Thermal correlation of the spin-½ Kitaev–Heisenberg model on the hyperhoneycomb lattice at T = 25

The infinite hyperhoneycomb lattice has sites A, B, C and D in each cell (x,y,z). With a bare letter meaning cell 0, the bonds of type 1 are the translates of A–B and C–D; those of type 2 are the translates of A–B(0,−1,0) and C–D(−1,0,0); those of type 3 are the translates of A–D(0,0,−1) and B–C. Each site has Pauli matrices X, Y, Z, and H is the sum of −5 XᵢXⱼ − YᵢYⱼ − ZᵢZⱼ over bonds of type 1, −XᵢXⱼ − 5 YᵢYⱼ − ZᵢZⱼ over bonds of type 2 and −XᵢXⱼ − YᵢYⱼ − 5 ZᵢZⱼ over bonds of type 3. Bound ⟨X₁X₂⟩, where spin 1 is on A and spin 2 is on B, in any equilibrium state at temperature T = 25 that has all of H's symmetries.

Bounds are rounded outwards (lower ones down, upper ones up), unless marked "about". Gaps come from the printed numbers.

In equilibrium no local operator a can lower the free energy, which gives the energy–entropy balance ⟨a†[H,a]⟩/T ≥ ⟨a†a⟩ ln(⟨a†a⟩/⟨aa†⟩). The right side is convex, and so at least its tangent (1 + t)⟨a†a⟩ − c⟨aa†⟩ whenever c ≥ eᵗ.

Number the nearby sites 3 = B(0,−1,0), 4 = D(0,0,−1), 5 = A(0,1,0), 6 = C. Then [H, X₁] = 2iZ₁Y₂ − 2iY₁Z₂ + 10iZ₁Y₃ − 2iY₁Z₃ + 2iZ₁Y₄ − 10iY₁Z₄ and [H, Z₁] = 10iY₁X₂ − 2iX₁Y₂ + 2iY₁X₃ − 10iX₁Y₃ + 2iY₁X₄ − 2iX₁Y₄, and so on. Symmetry, with complex conjugation, reduces the averages needed below to m₁ = ⟨X₁X₂⟩, m₂ = ⟨Z₁Z₂⟩, m₃ = ⟨Y₁Y₂⟩, m₄ = ⟨X₁X₄⟩, m₅ = ⟨Z₁Z₄⟩, m₆ = ⟨X₂X₃⟩, m₇ = ⟨X₂X₄⟩, m₈ = ⟨Y₂Y₄⟩, m₉ = ⟨Z₂Z₃⟩ and m₁₀ = ⟨Z₂Z₄⟩. Each inequality is scaled to whole numbers.

For a lower bound:
a = Z₂ − Z₁ has ⟨a†a⟩ = 2 − 2m₂, ⟨aa†⟩ = 2 − 2m₂ and ⟨a†[H,a]⟩ = 44m₁ + 28m₃ + 8m₄, and with t = 0, c = 1 gives 11m₁ + 7m₃ + 2m₄ ≥ 0.
a = −iY₂ + X₁Z₂ has ⟨a†a⟩ = 2 − 2m₁, ⟨aa†⟩ = 2 + 2m₁ and ⟨a†[H,a]⟩ = −20 + 40m₁ + 8m₂ + 8m₃ + 8m₄ + 20m₅ − 4m₆ − 4m₇, and with t = 1/8, c = 17/15 gives −235 + 1835m₁ + 96m₂ + 96m₃ + 96m₄ + 240m₅ − 48m₆ − 48m₇ ≥ 0.
a = Z₂ − iX₁Y₂ + Z₁ has ⟨a†a⟩ = 3 − 2m₁ + 2m₂ + 2m₃, ⟨aa†⟩ = 3 + 2m₁ + 2m₂ − 2m₃ and ⟨a†[H,a]⟩ = −16 + 56m₁ − 12m₂ − 8m₃ + 12m₄ + 20m₅ + 16m₆ − 4m₇ + 4m₈, and with t = 1/8, c = 17/15 gives −369 + 4054m₁ − 278m₂ − 2902m₃ + 288m₄ + 480m₅ + 384m₆ − 96m₇ + 96m₈ ≥ 0.
The positive operator (1 − X₁X₄)(1 − Y₁Y₄) gives 1 − 2m₄ − m₅ ≥ 0.
Added with weights 357, 3, 1, 627, these make −447 + 13486m₁ + 10m₂ − 115m₃ + 36m₄ + 573m₅ + 240m₆ − 240m₇ + 96m₈ ≥ 0. As no m exceeds 1 in size, m₁ ≥ −863/13486, about −0.064.

For an upper bound:
a = −iY₂ − X₁Z₂ − iY₁ − Z₁X₂ has ⟨a†a⟩ = 4 + 4m₁ − 4m₂ + 4m₃, ⟨aa†⟩ = 4 − 4m₁ + 4m₂ + 4m₃ and ⟨a†[H,a]⟩ = 32 + 72m₁ − 24m₂ + 40m₃ + 16m₄ + 40m₅ + 48m₆ + 8m₇ + 8m₈ − 8m₉ − 40m₁₀, and with t = 1, c = 11/4 gives 107 − 403m₁ + 451m₂ + 115m₃ + 16m₄ + 40m₅ + 48m₆ + 8m₇ + 8m₈ − 8m₉ − 40m₁₀ ≥ 0.
a = −iY₂ − X₁Z₂ + iY₁ + Z₁X₂ has ⟨a†a⟩ = 4 + 4m₁ + 4m₂ − 4m₃, ⟨aa†⟩ = 4 − 4m₁ − 4m₂ − 4m₃ and ⟨a†[H,a]⟩ = 48 + 88m₁ + 56m₂ − 40m₃ + 16m₄ + 40m₅ − 32m₆ + 8m₇ − 8m₈ + 8m₉ + 40m₁₀, and with t = 1, c = 11/4 gives 123 − 387m₁ − 419m₂ − 115m₃ + 16m₄ + 40m₅ − 32m₆ + 8m₇ − 8m₈ + 8m₉ + 40m₁₀ ≥ 0.
The positive operator (1 − X₁X₄)(1 − Y₁Y₄) gives 1 − 2m₄ − m₅ ≥ 0.
Added with weights 11, 12, 178, these make 2831 − 9077m₁ − 67m₂ − 115m₃ + 12m₄ + 742m₅ + 144m₆ + 184m₇ − 8m₈ + 8m₉ + 40m₁₀ ≥ 0. As no m exceeds 1 in size, m₁ ≤ 4151/9077, about 0.457.

Imposing this for every a on k connected sites, at 12 equally spaced t up to ±0.6875, with stationarity and positive density matrices on k + 1 sites, is a semidefinite program. Gaps are relative to a 14-site cluster's uncertified 0.19.
k | shapes of k sites | unknown averages | m₁ ≥ | m₁ ≤ | gap | time
1 | 1 | 5 | −0.316 | 1.000 | 693% | 0.09 s
2 | 2 | 10 | 0.105 | 0.303 | 104% | 0.2 s
3 | 2 | 114 | 0.131 | 0.251 | 63% | 3 s

At k = 3, the range is [−0.708, 0.708] without the balance inequalities, [0.126, 0.504] with only the negative t, [0.115, 0.251] with only the positive t, and [0.129, 0.254] with four t up to ±0.5625. Leaving out stationarity changes neither end by as much as 0.001. At other temperatures, with the t spaced to suit, it is [0.045, 0.054] at T = 100, [0.082, 0.116] at T = 50, [0.168, 0.488] at T = 25/2 and [0.179, 0.653] at T = 25/4.